# Aronszajn's intermediate Hamiltonians, which keep a few squares of a positive perturbation: 5 electrons in 4 orbitals of NO at 1.16 Å

NO, with its nuclei 1.16 Å apart along z. We keep 5 electrons in 4 localized ROHF/cc-pVDZ orbitals of the doublet, and freeze the other 10. Filled in the mean field: 1 = sp(O), 2 = πy(N–O). Half filled: 3 = πx*(N–O). Empty: 4 = πy*(N–O). The exchange integrals (pq|pq) listed below are rounded up, to keep the repulsion positive.

H = Σ h_pq E_pq + ½ Σ (pq|rs) (E_pq E_rs − δ_qr E_ps), where E_pq = a†_p↑ a_q↑ + a†_p↓ a_q↓. It is defined by these rounded integrals, in units of 10 millihartree, with h_pq = h_qp and (pq|rs) = (qp|rs) = (rs|pq). Any others are zero.
h11 = −345, h22 = −287, h33 = −229, h44 = −233, h24 = 38
(11|11) = 90, (11|22) = 60, (11|33) = 46, (11|44) = 51, (22|22) = 61, (22|33) = 50, (22|44) = 57, (33|33) = 60, (33|44) = 56, (44|44) = 63
(12|12) = 7, (13|13) = 5, (14|14) = 6, (23|23) = 2, (24|24) = 18, (34|34) = 3
(11|24) = −20, (22|24) = −7, (33|24) = 5, (44|24) = 3
(12|14) = −6, (23|34) = 1

Proved bounds are rounded outwards, and the gaps between them come from the printed numbers. Means, estimates and other approximate numbers below are rounded one at a time, so a list of them can miss its exact total in the last digit, and one that shows as zero may just be small.

Let E be the lowest energy of 5 electrons in a doublet. The plan is to write H = B + V, where B's spectrum is known and V is positive, and then to keep just enough of V. We use the whole space to decide what to keep. But the proof needs V's action on only a few states, so it also works when there are infinitely many, provided that B has only finitely many levels, and no continuum, below E. Write n1 = E_11, T12 = E_12 + E_21 and so on.

## A trial state

H is small enough to diagonalize numerically, so we use the ground state and its energy to choose a short trial state, allowing up to nine configurations and 30 determinants in all. For an upper bound, mix these configurations, where |22↑0⟩ means a†_1↑ a†_1↓ a†_2↑ a†_2↓ a†_3↑ acting on the vacuum, and so on:
φ1 = |22↑0⟩
φ2 = |20↑2⟩
φ3 = |02↑2⟩
φ4 = |2↑↓↑⟩ − |2↓↑↑⟩
The determinant |22↑0⟩ has the energy −2·345 − 2·287 − 229 + 90 + 61 + 4·60 + 2·46 + 2·50 − 2·7 − 5 − 2 = −931. By the Slater–Condon rules, the lower triangle of ⟨φi|H + 931|φj⟩ is
φ1: 0
φ2: 18, 87
φ3: 6, 7, 185
φ4: 0, −13, −6, 65
Take ψ = 50 φ1 − 10 φ2 − φ3 − 2 φ4. Then ⟨ψ|H + 931|ψ⟩ = −9859 and ⟨ψ|ψ⟩ = 2609, so E ≤ −931 − 9859/2609 ≤ −934.77.

## Choosing the solvable part

Taking V to be the whole repulsion would leave a lowest energy of about −1532, which is far too low. So put only the repulsion of the density's fluctuation into V. That is ½ Σ (pq|rs) δE_pq δE_rs, with each δE measured from its mean in φ1, and an exact Cholesky factorization shows that it is a sum of squares. What it leaves of H is
−764 − 53 n1 − 39 n2 − 12 n3 − 6 n4 − 6.5 T24
Squaring a_p ± a_q and its adjoint bounds each ±T_pq by n_p + n_q, by 4 − n_p − n_q, and so by 2. Use the first if φ1 has fewer than two electrons in p and q, the second if it has more, and otherwise 2. Putting those squares into V too leaves
B = −777 − 53 n1 − 39 n2 − 12 n3 − 6 n4

From here on, measure energies from −931, so that the upper bound from ψ is −3.77. With the occupations written in a row, the lowest of B's 20 doublet levels are
−42 for 2210, −36 for 2201, −15 for 2120, −9 for 2111 (two states), −3 for 2102, −1 for 1220, 5 for 1211 (two states)
Each square that we keep will have rank one, so adding it to B can lift only one level past a given energy. So a tight bound needs a square for each level of B below E. If no level lies between E and the energy of ψ, that is five squares.

## Keeping one square

Since V = H − B is positive, the Cauchy–Schwarz inequality gives V ≥ V|ψ⟩⟨ψ|V/⟨ψ|V|ψ⟩. More generally, for several states u,
V ≥ Σ V|u_j⟩ (S⁻¹)_jk ⟨u_k|V, with S_jk = ⟨u_j|V|u_k⟩,
because the difference is (1 − R)† V (1 − R), for R = Σ |u_j⟩ (S⁻¹)_jk ⟨u_k|V. Call B plus the right-hand side H′. It acts on each u just as H does, so it is best to start with a good trial state.
For the normalized ψ, V has a mean of about 35.6, and Vψ has a length of about 38.0, with 97% of its weight on 2210 and 2.2% on 2012, leaving out any smaller parts.

The lowest levels of H′ are now about −36.00, −15.00 and −9.05. In its lowest state, the part of V that has been left out has a mean of about 39.00.

## The second square

Let w be the lowest state of H′, normalized, and V′ the part of V that is left out. Adding a state χ to the u raises the energy of w by ⟨χ|V′|w⟩²/⟨χ|V′|χ⟩, but the lowest level can't rise past the present second one. For each new square, we evaluate that formula for every configuration of up to six determinants that the u don't already span. The leading candidates are those in the top three, either by that formula or by their weight in w. Here are the leading candidates out of 20 configurations, with computed values.

|22↑0⟩: weight 0.000 in w, raises its energy by 0.00, new lowest level −36.00
|220↑⟩: weight 1.000 in w, raises its energy by 39.00, new lowest level −15.03
|2↑20⟩: weight 0.000 in w, raises its energy by 0.02, new lowest level −35.99
|202↑⟩: weight 0.000 in w, raises its energy by 0.07, new lowest level −35.97
|022↑⟩: weight 0.000 in w, raises its energy by 0.18, new lowest level −35.94

Take χ1 = |220↑⟩. For the normalized χ1, V has a mean of about 39.0, and Vχ1 has a length of about 39.4, with 98% of its weight on 2201 and 1.6% on 0221, leaving out any smaller parts.

The lowest levels of H′ are now about −15.03, −9.05 and −9.00. In its lowest state, the part of V that has been left out has a mean of about 45.75.

## The third square

|2↑20⟩: weight 0.997 in w, raises its energy by 45.75, new lowest level −9.05
|202↑⟩: weight 0.000 in w, raises its energy by 2.73, new lowest level −14.10
|022↑⟩: weight 0.000 in w, raises its energy by 0.23, new lowest level −14.96

Take χ2 = |2↑20⟩. For the normalized χ2, V has a mean of about 46.0, and Vχ2 has a length of about 48.7, with 89% of its weight on 2120, 7.1% on 2021, 1.5% on 0221 and 1.5% on 0122, leaving out any smaller parts.

The lowest levels of H′ are now about −9.05, −9.00 and −3.78. In its lowest state, the part of V that has been left out has a mean of about 60.61.

## The fourth square

|22↑0⟩: weight 0.010 in w, raises its energy by 0.33, new lowest level −9.04
|2↑↓↑⟩ − |2↓↑↑⟩: weight 0.599 in w, raises its energy by 39.37, new lowest level −9.01
2|2↑↑↓⟩ − |2↑↓↑⟩ − |2↓↑↑⟩: weight 0.391 in w, raises its energy by 37.19, new lowest level −9.02
|20↑2⟩: weight 0.000 in w, raises its energy by 3.72, new lowest level −9.00

Take χ3 = |2↑↓↑⟩ − |2↓↑↑⟩, which raises the energy of w the most, since we choose by that while the second level is below the upper bound. For the normalized χ3, V has a mean of about 41.5, and Vχ3 has a length of about 44.6, with 95% of its weight on 2111 and 4.2% on 2012, leaving out any smaller parts.

The lowest levels of H′ are now about −9.01, −3.78 and −3.08. In its lowest state, the part of V that has been left out has a mean of about 49.43.

## The fifth square

|22↑0⟩: weight 0.001 in w, raises its energy by 1.77, new lowest level −8.38
2|2↑↑↓⟩ − |2↑↓↑⟩ − |2↓↑↑⟩: weight 0.909 in w, raises its energy by 49.43, new lowest level −3.80
|20↑2⟩: weight 0.000 in w, raises its energy by 1.65, new lowest level −8.41

Take χ4 = 2|2↑↑↓⟩ − |2↑↓↑⟩ − |2↓↑↑⟩. For the normalized χ4, V has a mean of about 58.5, and Vχ4 has a length of about 61.9, with 94% of its weight on 2111 and 4.7% on 2012, leaving out any smaller parts.

The lowest levels of H′ are now about −3.80, −3.08 and −1.00. In its lowest state, the part of V that has been left out has a mean of about 0.04.
The lowest level is now within about 12% of the upper bound, which is our rule for stopping.

## Proving the bound

Completing squares in two different orders shows that the number of levels of H′ below L is the number of levels of B below L, less the number of negative eigenvalues of the Weinstein–Aronszajn matrix
W_jk = S_jk + ⟨u_j|V (B − L)⁻¹ V|u_k⟩.
Take L = −3.8, which has five levels of B below it. With the states as written, and not normalized, the lower triangle of W is about
ψ: −65.22
χ1: 0, −7.640
χ2: 0, 6.113, −122.8
χ3: 123.1, 0, 0, −637.6
χ4: 482.7, 0, 0, −803.0, −3748
Gaussian elimination in exact arithmetic, on the unrounded matrix, gives pivots of about −65, −7.6, −118, −405 and −147, of which five are negative. So H′ has no level below L, and E ≥ −931 − 3.8 = −934.8.

## Result

So −934.80 ≤ E ≤ −934.77 is proved for this Hamiltonian. The window is 0.03 wide (about 0.30 millihartree), against the 3.77 by which the upper bound lies below the mean-field determinant. Diagonalizing in floating point gives E ≈ −934.79, which isn't part of the proof.

# The same method for 6 electrons in 5 orbitals of the cation CN=C=[OH+]

The cation C₂H₄NO⁺ (SMILES CN=C=[OH+], with its heavy atoms numbered from the left). Bond lengths in Å: C3–O 1.22; O–H8 0.98. We keep 6 electrons in 5 localized RHF/6-31G* orbitals, and freeze the other 24. Filled in the mean field: 1 = σ(C3–O), 2 = σ(O–H8), 3 = p(O). Empty: 4 = σ*(O–H8), 5 = σ*(C3–O). The exchange integrals (pq|pq) listed below are rounded up, to keep the repulsion positive.

H = Σ h_pq E_pq + ½ Σ (pq|rs) (E_pq E_rs − δ_qr E_ps), where E_pq = a†_p↑ a_q↑ + a†_p↓ a_q↓. It is defined by these rounded integrals, in units of 5 millihartree, with h_pq = h_qp and (pq|rs) = (qp|rs) = (rs|pq). Any others are zero.
h11 = −964, h22 = −892, h33 = −818, h44 = −575, h55 = −637, h12 = −59, h14 = −4, h15 = 123, h24 = −129, h25 = 6, h45 = −4
(11|11) = 180, (11|22) = 114, (11|33) = 134, (11|44) = 91, (11|55) = 157, (22|22) = 170, (22|33) = 128, (22|44) = 138, (22|55) = 110, (33|33) = 146, (33|44) = 103, (33|55) = 125, (44|44) = 135, (44|55) = 89, (55|55) = 150
(12|12) = 7, (13|13) = 16, (14|14) = 4, (15|15) = 37, (23|23) = 11, (24|24) = 34, (25|25) = 6, (34|34) = 5, (35|35) = 7, (45|45) = 4
(11|12) = 3, (11|14) = −2, (11|15) = −18, (11|24) = 28, (11|25) = −6, (11|45) = 4, (22|12) = 8, (22|14) = 5, (22|15) = −28, (22|24) = 20, (22|25) = 1, (22|45) = 4, (33|12) = 5, (33|15) = −29, (33|24) = 31, (33|45) = 5, (44|12) = 4, (44|14) = 4, (44|15) = −21, (44|24) = −2, (44|25) = 2, (44|45) = 4, (55|12) = 1, (55|14) = −2, (55|15) = −13, (55|24) = 27, (55|25) = −4, (55|45) = 5
(12|14) = 4, (12|15) = −3, (12|24) = 3, (12|25) = −4, (12|45) = −3, (13|23) = 6, (13|34) = 3, (13|35) = −6, (14|24) = −1, (14|25) = −3, (14|45) = −3, (15|24) = −13, (15|25) = −3, (15|45) = −3, (23|34) = 5, (23|35) = −3, (24|45) = 3, (25|45) = 3, (34|35) = −2

Let E be the lowest energy of 6 electrons in a singlet.

## A trial state

H is small enough to diagonalize numerically, so we use the ground state and its energy to choose a short trial state, allowing up to nine configurations and 30 determinants in all. For an upper bound, mix these configurations, where |↑↓202⟩ means a†_1↑ a†_2↓ a†_3↑ a†_3↓ a†_5↑ a†_5↓ acting on the vacuum, and so on:
φ1 = |22200⟩
φ2 = |20220⟩
φ3 = |02202⟩
φ4 = |↑↑2↓↓⟩ − 2|↑↓2↑↓⟩ + |↑↓2↓↑⟩ + |↓↑2↑↓⟩ − 2|↓↑2↓↑⟩ + |↓↓2↑↑⟩
φ5 = |22002⟩
φ6 = |↑↓202⟩ − |↓↑202⟩
φ7 = |20202⟩
φ8 = |↑↓220⟩ − |↓↑220⟩
φ9 = |22020⟩
The determinant |22200⟩ has the energy −2·964 − 2·892 − 2·818 + 180 + 170 + 146 + 4·114 + 4·134 + 4·128 − 2·7 − 2·16 − 2·11 = −3416. By the Slater–Condon rules, the lower triangle of ⟨φi|H + 3416|φj⟩ is
φ1: 0
φ2: 34, 425
φ3: 37, 0, 592
φ4: −78, −60, −60, 6348
φ5: 7, 0, 16, 0, 354
φ6: 6, 0, −84, −126, −12, 1082
φ7: 6, 4, 7, 18, 11, −94, 598
φ8: 2, −86, 0, −120, 0, 8, 0, 990
φ9: 5, 11, 0, 0, 4, 0, 0, −12, 321
Take ψ = 200 φ1 − 16 φ2 − 12 φ3 + 2 φ4 − 3 φ5 − 2 φ6 − 2 φ7 − 2 φ8 − 3 φ9. Then ⟨ψ|H + 3416|ψ⟩ = −245969 and ⟨ψ|ψ⟩ = 40486, so E ≤ −3416 − 245969/40486 ≤ −3422.07.

## Choosing the solvable part

Taking V to be the whole repulsion would leave a lowest energy of about −5524, which is far too low. So put only the repulsion of the density's fluctuation into V. That is ½ Σ (pq|rs) δE_pq δE_rs, with each δE measured from its mean in φ1, and an exact Cholesky factorization shows that it is a sum of squares. What it leaves of H is
−2496 − 230 n1 − 182 n2 − 94.5 n3 − 2 n4 + 45 n5 − 33.5 T12 − 0.5 T14 − 5 T15 + 14 T24 − T25 + 18.5 T45
Squaring a_p ± a_q and its adjoint bounds each ±T_pq by n_p + n_q, by 4 − n_p − n_q, and so by 2. Use the first if φ1 has fewer than two electrons in p and q, the second if it has more, and otherwise 2. Putting those squares into V too leaves
B = −2671 − 196.5 n1 − 148.5 n2 − 94.5 n3 − 20.5 n4 + 26.5 n5

From here on, measure energies from −3416, so that the upper bound from ψ is −6.07. With the occupations written in a row, the lowest of B's 50 singlet levels are
−134 for 22200, −60 for 22110, −13 for 22101, −6 for 21210, 14 for 22020, 41 for 21201
Each square that we keep will have rank one, so adding it to B can lift only one level past a given energy. So a tight bound needs a square for each level of B below E. If no level lies between E and the energy of ψ, that is three squares.

## Keeping one square

For the normalized ψ, V has a mean of about 124.0, and Vψ has a length of about 129.9, with 96% of its weight on 22200 and 2.4% on 02202, leaving out any smaller parts.

The lowest levels of H′ are now about −60.00, −13.00 and −9.03. In its lowest state, the part of V that has been left out has a mean of about 188.00.

## The second square

Here are the leading candidates out of 50 configurations, with computed values.

|22200⟩: weight 0.000 in w, raises its energy by 0.00, new lowest level −60.00
|22↑↓0⟩ − |22↓↑0⟩: weight 1.000 in w, raises its energy by 188.00, new lowest level −13.41
|22↑0↓⟩ − |22↓0↑⟩: weight 0.000 in w, raises its energy by 1.29, new lowest level −59.73
|2↑↓20⟩ − |2↓↑20⟩: weight 0.000 in w, raises its energy by 5.05, new lowest level −58.49
|02↑↓2⟩ − |02↓↑2⟩: weight 0.000 in w, raises its energy by 4.04, new lowest level −57.77

Take χ1 = |22↑↓0⟩ − |22↓↑0⟩. For the normalized χ1, V has a mean of about 188.0, and Vχ1 has a length of about 197.3, with 91% of its weight on 22110, 3.7% on 21120 and 3.5% on 02112, leaving out any smaller parts.

The lowest levels of H′ are now about −13.41, −9.03 and −3.53. In its lowest state, the part of V that has been left out has a mean of about 170.49.

## The third square

|22↑0↓⟩ − |22↓0↑⟩: weight 0.988 in w, raises its energy by 170.44, new lowest level −9.03
|2↑↓20⟩ − |2↓↑20⟩: weight 0.000 in w, raises its energy by 0.02, new lowest level −13.41
|20↑2↓⟩ − |20↓2↑⟩: weight 0.000 in w, raises its energy by 3.28, new lowest level −12.07
|↑2↓02⟩ − |↓2↑02⟩: weight 0.000 in w, raises its energy by 2.12, new lowest level −12.45
|02↑↓2⟩ − |02↓↑2⟩: weight 0.000 in w, raises its energy by 0.01, new lowest level −13.40

Take χ2 = |22↑0↓⟩ − |22↓0↑⟩. For the normalized χ2, V has a mean of about 174.0, and Vχ2 has a length of about 180.5, with 93% of its weight on 22101, 3.5% on 20121 and 1.6% on 12102, leaving out any smaller parts.

The lowest levels of H′ are now about −9.03, −3.53 and 14.01. In its lowest state, the part of V that has been left out has a mean of about 103.93.

## The fourth square

|22200⟩: weight 0.553 in w, raises its energy by 1.22, new lowest level −8.67
|2↑2↓0⟩ − |2↓2↑0⟩: weight 0.438 in w, raises its energy by 102.98, new lowest level −6.70
|20220⟩: weight 0.003 in w, raises its energy by 1.63, new lowest level −8.60
|0↑2↓2⟩ − |0↓2↑2⟩: weight 0.000 in w, raises its energy by 1.59, new lowest level −8.35

Take χ3 = |2↑2↓0⟩ − |2↓2↑0⟩. For the normalized χ3, V has a mean of about 238.0, and Vχ3 has a length of about 249.5, with 91% of its weight on 21210, 2.3% on 12210, 2.2% on 01212 and 1.6% on 20220, leaving out any smaller parts.

The lowest levels of H′ are now about −6.70, 13.99 and 39.85. In its lowest state, the part of V that has been left out has a mean of about 1.99.
The lowest level is now within about 12% of the upper bound, which is our rule for stopping.

## Proving the bound

Take L = −6.7, which has three levels of B below it. With the states as written, and not normalized, the lower triangle of W is about
ψ: 433597
χ1: 0, −971
χ2: 0, −910, −9255
χ3: 265446, 0, 0, 162435
Gaussian elimination in exact arithmetic, on the unrounded matrix, gives pivots of about 433597, −971, −8402 and −70, of which three are negative. So H′ has no level below L, and E ≥ −3416 − 6.7 = −3422.7.

## Result

So −3422.70 ≤ E ≤ −3422.07 is proved for this Hamiltonian. The window is 0.63 wide (about 3.1 millihartree), against the 6.07 by which the upper bound lies below the mean-field determinant. Diagonalizing in floating point gives E ≈ −3422.28, which isn't part of the proof.

# The same method for 4 electrons in 4 orbitals of the molecule NC1=NO1

The molecule CH₂N₂O (SMILES NC1=NO1, with its heavy atoms numbered from the left). It lies in the xy plane. Bond lengths in Å: C–N3 1.25; N3–O 1.58. We keep 4 electrons in 4 localized RHF/6-31G orbitals, and freeze the other 26. Filled in the mean field: 1 = p(N3) − p(O), 2 = πz(C–N3). Empty: 3 = πz*(C–N3), 4 = σ*(N3–O). The exchange integrals (pq|pq) listed below are rounded up, to keep the repulsion positive.

H = Σ h_pq E_pq + ½ Σ (pq|rs) (E_pq E_rs − δ_qr E_ps), where E_pq = a†_p↑ a_q↑ + a†_p↓ a_q↓. It is defined by these rounded integrals, in millihartree, with h_pq = h_qp and (pq|rs) = (qp|rs) = (rs|pq). Any others are zero.
h11 = −1906, h22 = −1790, h33 = −1281, h44 = −1639, h14 = 92, h23 = 102
(11|11) = 608, (11|22) = 368, (11|33) = 365, (11|44) = 517, (22|22) = 571, (22|33) = 455, (22|44) = 516, (33|33) = 513, (33|44) = 410, (44|44) = 647
(12|12) = 8, (13|13) = 8, (14|14) = 137, (23|23) = 118, (24|24) = 22, (34|34) = 10
(11|14) = 98, (11|23) = −8, (22|14) = −101, (22|23) = −89, (33|14) = −35, (33|23) = 42, (44|14) = −53, (44|23) = −97
(12|13) = −3, (12|24) = −11, (12|34) = 7, (13|24) = 7, (13|34) = −4, (14|23) = 54, (24|34) = −13

Let E be the lowest energy of 4 electrons in a singlet.

## A trial state

H is small enough to diagonalize numerically, so we use the ground state and its energy to choose a short trial state, allowing up to nine configurations and 30 determinants in all. For an upper bound, mix these configurations, where |↑20↓⟩ means a†_1↑ a†_2↑ a†_2↓ a†_4↓ acting on the vacuum, and so on:
φ1 = |2200⟩
φ2 = |0202⟩
φ3 = |2020⟩
φ4 = |↑↑↓↓⟩ − 2|↑↓↑↓⟩ + |↑↓↓↑⟩ + |↓↑↑↓⟩ − 2|↓↑↓↑⟩ + |↓↓↑↑⟩
φ5 = |↑20↓⟩ − |↓20↑⟩
φ6 = |2↑↓0⟩ − |2↓↑0⟩
φ7 = |0↑↓2⟩ − |0↓↑2⟩
φ8 = |0022⟩
φ9 = |↑02↓⟩ − |↓02↑⟩
The determinant |2200⟩ has the energy −2·1906 − 2·1790 + 608 + 571 + 4·368 − 2·8 = −4757. By the Slater–Condon rules, the lower triangle of ⟨φi|H + 4757|φj⟩ is
φ1: 0
φ2: 137, 1137
φ3: 118, 0, 948
φ4: 324, 282, 282, 10542
φ5: −2, −304, 0, −534, 1190
φ6: 0, 0, 262, 390, 202, 1010
φ7: 0, −336, 0, −558, 202, 274, 2896
φ8: 0, 118, 137, 324, 0, 0, −74, 1697
φ9: 0, 0, 248, 312, 236, 202, 202, −54, 2698
Take ψ = 200 φ1 − 26 φ2 − 27 φ3 − 6 φ4 − 10 φ5 + 11 φ6 − 4 φ7 + 5 φ8 + 4 φ9. Then ⟨ψ|H + 4757|ψ⟩ = −1817847 and ⟨ψ|ψ⟩ = 42368, so E ≤ −4757 − 1817847/42368 ≤ −4799.9.

## Choosing the solvable part

Taking V to be the whole repulsion would leave a lowest energy of about −7489, which is far too low. So put only the repulsion of the density's fluctuation into V. That is ½ Σ (pq|rs) δE_pq δE_rs, with each δE measured from its mean in φ1, and an exact Cholesky factorization shows that it is a sum of squares. What it leaves of H is
−3830 − 334.5 n1 − 271.5 n2 + 34.5 n3 + 19 n4 + 71 T14 − 60.5 T23
Squaring a_p ± a_q and its adjoint bounds each ±T_pq by n_p + n_q, by 4 − n_p − n_q, and so by 2. Use the first if φ1 has fewer than two electrons in p and q, the second if it has more, and otherwise 2. Putting those squares into V too leaves
B = −4093 − 334.5 n1 − 271.5 n2 + 34.5 n3 + 19 n4

From here on, measure energies from −4757, so that the upper bound from ψ is −42.9. With the occupations written in a row, the lowest of B's 20 singlet levels are
−548 for 2200, −257.5 for 2101, −242 for 2110, −194.5 for 1201, −179 for 1210, 33 for 2002, 48.5 for 2011, 64 for 2020
Each square that we keep will have rank one, so adding it to B can lift only one level past a given energy. So a tight bound needs a square for each level of B below E. If no level lies between E and the energy of ψ, that is five squares.

## Keeping one square

For the normalized ψ, V has a mean of about 471, and Vψ has a length of about 493, with 99% of its weight on 2200, leaving out any smaller parts.

The lowest levels of H′ are now about −257.5, −242.8 and −194.9. In its lowest state, the part of V that has been left out has a mean of about 544.5.

## The second square

Here are the leading candidates out of 20 configurations, with computed values.

|2200⟩: weight 0.000 in w, raises its energy by 0.0, new lowest level −257.5
|2↑↓0⟩ − |2↓↑0⟩: weight 0.000 in w, raises its energy by 0.0, new lowest level −257.5
|2↑0↓⟩ − |2↓0↑⟩: weight 1.000 in w, raises its energy by 544.5, new lowest level −242.8
|↑↓02⟩ − |↓↑02⟩: weight 0.000 in w, raises its energy by 5.5, new lowest level −255.5
|↑0↓2⟩ − |↓0↑2⟩: weight 0.000 in w, raises its energy by 2.6, new lowest level −256.2

Take χ1 = |2↑0↓⟩ − |2↓0↑⟩. For the normalized χ1, V has a mean of about 545, and Vχ1 has a length of about 550, with 98% of its weight on 2101, leaving out any smaller parts.

The lowest levels of H′ are now about −242.8, −194.9 and −179.0. In its lowest state, the part of V that has been left out has a mean of about 743.5.

## The third square

|2200⟩: weight 0.007 in w, raises its energy by 9.9, new lowest level −240.0
|2↑↓0⟩ − |2↓↑0⟩: weight 0.993 in w, raises its energy by 743.2, new lowest level −196.0
|2020⟩: weight 0.000 in w, raises its energy by 35.6, new lowest level −234.2
|↑20↓⟩ − |↓20↑⟩: weight 0.000 in w, raises its energy by 10.6, new lowest level −242.3
|0↑↓2⟩ − |0↓↑2⟩: weight 0.000 in w, raises its energy by 19.1, new lowest level −236.2

Take χ2 = |2↑↓0⟩ − |2↓↑0⟩. For the normalized χ2, V has a mean of about 747, and Vχ2 has a length of about 800, with 87% of its weight on 2110, 5.4% on 2020, 2.9% on 0112 and 1.6% on 1201, leaving out any smaller parts.

The lowest levels of H′ are now about −196.0, −179.0 and −48.3. In its lowest state, the part of V that has been left out has a mean of about 758.7.

## The fourth square

|2200⟩: weight 0.006 in w, raises its energy by 4.8, new lowest level −194.8
|2002⟩: weight 0.000 in w, raises its energy by 0.3, new lowest level −196.0
|↑20↓⟩ − |↓20↑⟩: weight 0.973 in w, raises its energy by 758.4, new lowest level −179.0
2|↑↑↓↓⟩ − |↑↓↑↓⟩ − |↑↓↓↑⟩ − |↓↑↑↓⟩ − |↓↑↓↑⟩ + 2|↓↓↑↑⟩: weight 0.000 in w, raises its energy by 12.8, new lowest level −192.7
|0202⟩: weight 0.000 in w, raises its energy by 43.9, new lowest level −185.0

Take χ3 = |↑20↓⟩ − |↓20↑⟩. For the normalized χ3, V has a mean of about 790, and Vχ3 has a length of about 848, with 87% of its weight on 1201, 6.4% on 0202, 2.0% on 1111 and 1.9% on 1021, leaving out any smaller parts.

The lowest levels of H′ are now about −179.0, −48.3 and 25.8. In its lowest state, the part of V that has been left out has a mean of about 632.7.

## The fifth square

|20↑↓⟩ − |20↓↑⟩: weight 0.000 in w, raises its energy by 0.2, new lowest level −179.0
|↑2↓0⟩ − |↓2↑0⟩: weight 1.000 in w, raises its energy by 632.7, new lowest level −48.3
|↑↓20⟩ − |↓↑20⟩: weight 0.000 in w, raises its energy by 3.6, new lowest level −178.0
|↑↓02⟩ − |↓↑02⟩: weight 0.000 in w, raises its energy by 0.3, new lowest level −178.9
|02↑↓⟩ − |02↓↑⟩: weight 0.000 in w, raises its energy by 21.8, new lowest level −172.8

Take χ4 = |↑2↓0⟩ − |↓2↑0⟩. For the normalized χ4, V has a mean of about 633, and Vχ4 has a length of about 652, with 94% of its weight on 1210 and 4.5% on 0211, leaving out any smaller parts.

The lowest levels of H′ are now about −48.3, 25.8 and 42.0. In its lowest state, the part of V that has been left out has a mean of about 36.7.

## The sixth square

|2200⟩: weight 0.908 in w, raises its energy by 0.3, new lowest level −48.2
|2002⟩: weight 0.049 in w, raises its energy by 32.8, new lowest level −44.6
|↑↓↑↓⟩ − |↑↓↓↑⟩ − |↓↑↑↓⟩ + |↓↑↓↑⟩: weight 0.001 in w, raises its energy by 1.0, new lowest level −48.1
|0220⟩: weight 0.001 in w, raises its energy by 0.9, new lowest level −48.1
|0202⟩: weight 0.014 in w, raises its energy by 0.0, new lowest level −48.3

Take χ5 = |2002⟩. For the normalized χ5, V has a mean of about 683, and Vχ5 has a length of about 684, with 99.7% of its weight on 2002, leaving out any smaller parts.

The lowest levels of H′ are now about −44.6, 30.6 and 47.1. In its lowest state, the part of V that has been left out has a mean of about 4.1.
The lowest level is now within about 12% of the upper bound, which is our rule for stopping.

## Proving the bound

Take L = −44.7, which has five levels of B below it. With the states as written, and not normalized, the lower triangle of W is about
ψ: 158586
χ1: 0, −1633
χ2: −2510, 0, −3443
χ3: −403, 0, −1663, −6103
χ4: 0, −115, 0, 0, −4482
χ5: 32985, 0, −158, 117, 0, 6685
Gaussian elimination in exact arithmetic, on the unrounded matrix, gives pivots of about 158586, −1633, −3482, −5304, −4474 and −137, of which five are negative. So H′ has no level below L, and E ≥ −4757 − 44.7 = −4801.7.

## Result

So −4801.7 ≤ E ≤ −4799.9 is proved for this Hamiltonian. The window is 1.8 millihartree wide, against the 42.9 by which the upper bound lies below the mean-field determinant. Diagonalizing in floating point gives E ≈ −4800.7, which isn't part of the proof.